Exactly solvable pieces for the spin-1/2 Heisenberg model on a bond-depleted kagome lattice, J = (2/3, 1, 1)

Spins 1/2 sit on an infinite kagome lattice with 1/4 of its bonds removed. Its 2D cell has twelve sites (A1 to A3, B1 to B6, C1 to C3), and C2(0,1) is C2 shifted by (0,1) cells. Each cell's 18 bonds form three symmetry classes:
class 1, J₁ = 2/3: B1–B2, B1–B6, B2–B6, B3–B4, B3–B5, B4–B5 (making triangles)
class 2, J₂ = 1: A1–C1, A1–C3, A2–C1, A2–C2, A3–C2(0,1), A3–C3(0,1) (making hexagons)
class 3, J₃ = 1: A1–B1, A1–B5(−1,0), A2–B2(1,−1), A2–B3, A3–B4, A3–B6 (making three-site paths)
H = Σ J Sᵢ·Sⱼ counts each bond once, with ħ = 1. Bound the ground-state energy per site, e.

Decimal bounds are rounded outwards (lower ones down, upper ones up). Gaps and percentages come from the printed numbers.

Let cₖ be the mean of ⟨S·S⟩ over class k. The classes have 1/2, 1/2 and 1/2 bonds per site, so e = (1/3)c₁ + (1/2)c₂ + (1/2)c₃. An operator inequality on a small piece, averaged over its symmetry copies, constrains c₁, c₂ and c₃ in any state. Minimizing e under such constraints gives a lower bound. A piece's sites are numbered as listed, and a sum of spins shares its letter with its quantum number.

Single bonds allow −3/4 ≤ c₁, c₂, c₃ ≤ 1/4, so e ≥ −1, with the optimum c = (−3/4, −3/4, −3/4).

Stars.
(a) On the three-arm star {A1, B1, C1, C3}, K = S₂+S₃+S₄ and T = S₁+K give S₁·K = (1/2)T(T+1) − (1/2)K(K+1) − 3/8, with minimum −5/4 at (K, T) = (3/2, 1) (next −3/4 at (1/2, 0), then 1/4 at (1/2, 1)). Its bonds 1–3, 1–4 (class 2) and 1–2 (class 3) give 2c₂ + c₃ ≥ −5/4, which the last optimum's −9/4 violates.
(b) The three-arm star {B1, A1, B2, B6} has the levels of (a). Its bonds 1–3, 1–4 (class 1) and 1–2 (class 3) give 2c₁ + c₃ ≥ −5/4, which the last optimum's −9/4 violates.
(c) On the four-arm star {A1, B1, C1, C3, B5(−1,0)}, K = S₂+S₃+S₄+S₅ and T = S₁+K give S₁·K = (1/2)T(T+1) − (1/2)K(K+1) − 3/8, with minimum −3/2 at (K, T) = (2, 3/2) (next −1 at (1, 1/2), then 0 at (0, 1/2)). Its bonds 1–3, 1–4 (class 2) and 1–2, 1–5 (class 3) give 2c₂ + 2c₃ ≥ −3/2, which the last optimum's −3 violates.
By (a), (b) and (c), e = (1/6)(2c₂ + c₃) + (1/6)(2c₁ + c₃) + (1/12)(2c₂ + 2c₃) ≥ −5/24 − 5/24 − 1/8 = −13/24, now at c = (−1/2, −1/2, −1/4).

Simplices.
(d) On the triangle {B1, B2, B6}, T = S₁+S₂+S₃ gives S₁·S₂ + S₁·S₃ + S₂·S₃ = (1/2)T(T+1) − 9/8, with minimum −3/4 at T = 1/2 (next 3/4 at 3/2). Its three bonds of class 1 give 3c₁ ≥ −3/4, which the last optimum's −3/2 violates.
By (c) and (d), e = (1/4)(2c₂ + 2c₃) + (1/9)(3c₁) ≥ −3/8 − 1/12 = −11/24, now at c = (−1/4, −1/4, −1/2).

Pieces with weighted inner bonds gain nothing, as c = (−1/4, −1/4, −1/2) still satisfies all 3 inequalities kept for these pieces, which aren't listed here.

Trial states give upper bounds.
Point the spins in a plane, with A1 at 0°, A2 at 0°, A3 at 120°, B1 at 180°, B2 at 60°, B3 at 180°, B4 at 300°, B5 at 60°, B6 at 300°, C1 at 180°, C2 at 180°, C3 at 180°, and turn them by 240° and 120° per cell along the two axes. Then c₁ = (1/4)cos 120°, c₂ = (1/4)cos 180° and c₃ = (1/4)cos 180°, so e ≤ −7/24 < −0.2916.
Put B1, B3, B4, B6, C1, C2 and C3 down and A1, A2, A3, B2 and B5 up, reversing with each step along the first axis. Then 4 of 6, 6 of 6 and 6 of 6 bonds are antiparallel, so c = (−1/12, −1/4, −1/4) and e ≤ −5/18 < −0.2777.
On each antiparallel bond, with i up and j down, now apply exp(−2iθ SˣᵢSʸⱼ), and write s = sin θ, u = cos θ. These gates commute, and a partner of spin S shortens a site's mean spin by u^(2S). Summing 2S over a site's partners gives m = 4 (A1, A2, A3), 2 (B1, B3, B4, B6, C1, C2, C3) and 3 (B2, B5). With g = uᵐ⁻¹, a gated bond's ⟨S·S⟩ is multiplied by gᵢgⱼ + s(gᵢ + gⱼ), and any other's by u^(2S) for each partner that its ends don't share:
  c₁ = (1/12)u² − (1/6)u³ − (1/6)su − (1/6)su²
  c₂ = −(1/4)u⁴ − (1/4)su − (1/4)su³
  c₃ = −(1/6)u⁴ − (1/12)u⁵ − (1/6)su − (1/12)su² − (1/4)su³
At s = 0.37, c ≈ (−0.1722, −0.3463, −0.3399) and e ≤ −0.4005.
Or isolate the two-arm stars {A1, C1, C3} and {A3, B4, B6}, the bond {A2, C2} and the bonds {B1, B2} and {B3, B5}, repeated in every cell. Rotation-averaged ground states make all other bonds vanish. On {A1, C1, C3}, K = S₂+S₃ and T = S₁+K give S₁·K = (1/2)T(T+1) − (1/2)K(K+1) − 3/8, with minimum −1 at (K, T) = (1, 1/2). So e ≤ (−2 × 1 − 3/4 − 2 × 1/2)/12 = −5/16 = −0.3125.

Each row keeps the pieces above it, except in the last column. Gaps run from the exact fractions above to the −0.4005 of the gated state, relative to its magnitude.
pieces added | inequalities kept for these pieces (the strongest for each left side) | e ≥ | gap | e ≥ from these and single bonds
single bonds | 6 | −1.0000 | 150% | −1.0000
stars | 8 | −0.5417 | 35% | −0.5417
simplices | 1 | −0.4584 | 14% | −0.8334
pieces with weighted inner bonds | 3 | −0.4584 | 14% | −0.8000
The last column also rests on:
  5c₁ + 2c₃ ≥ −9/4, from weights 2 (1–2, 1–3, 1–4) and 1 (3–4) on the tailed triangle {B1, A1, B2, B6}
  for simplices, e = (1/2)c₂ + (1/2)c₃ + (1/9)(3c₁) ≥ −3/8 − 3/8 − 1/12 = −5/6
  for pieces with weighted inner bonds, e = (1/2)c₂ + (11/30)c₃ + (1/15)(5c₁ + 2c₃) ≥ −3/8 − 11/40 − 3/20 = −4/5
Of the inequalities kept in all rows together, seven aren't printed above, as no bound in the table needs them.

So −0.4584 ≤ e ≤ −0.4005. The gated state leaves slack 0.1276 in (c) and 0.2334 in (d). Multiplied by 1/4 and 1/9, that is 55% and 45% of the gap of 0.0579. With e ≤ −0.4005, single bonds and the lettered inequalities force −0.250 ≤ c₁ ≤ −0.076; −0.616 ≤ c₂ ≤ 0.116; c₃ ≤ −0.018.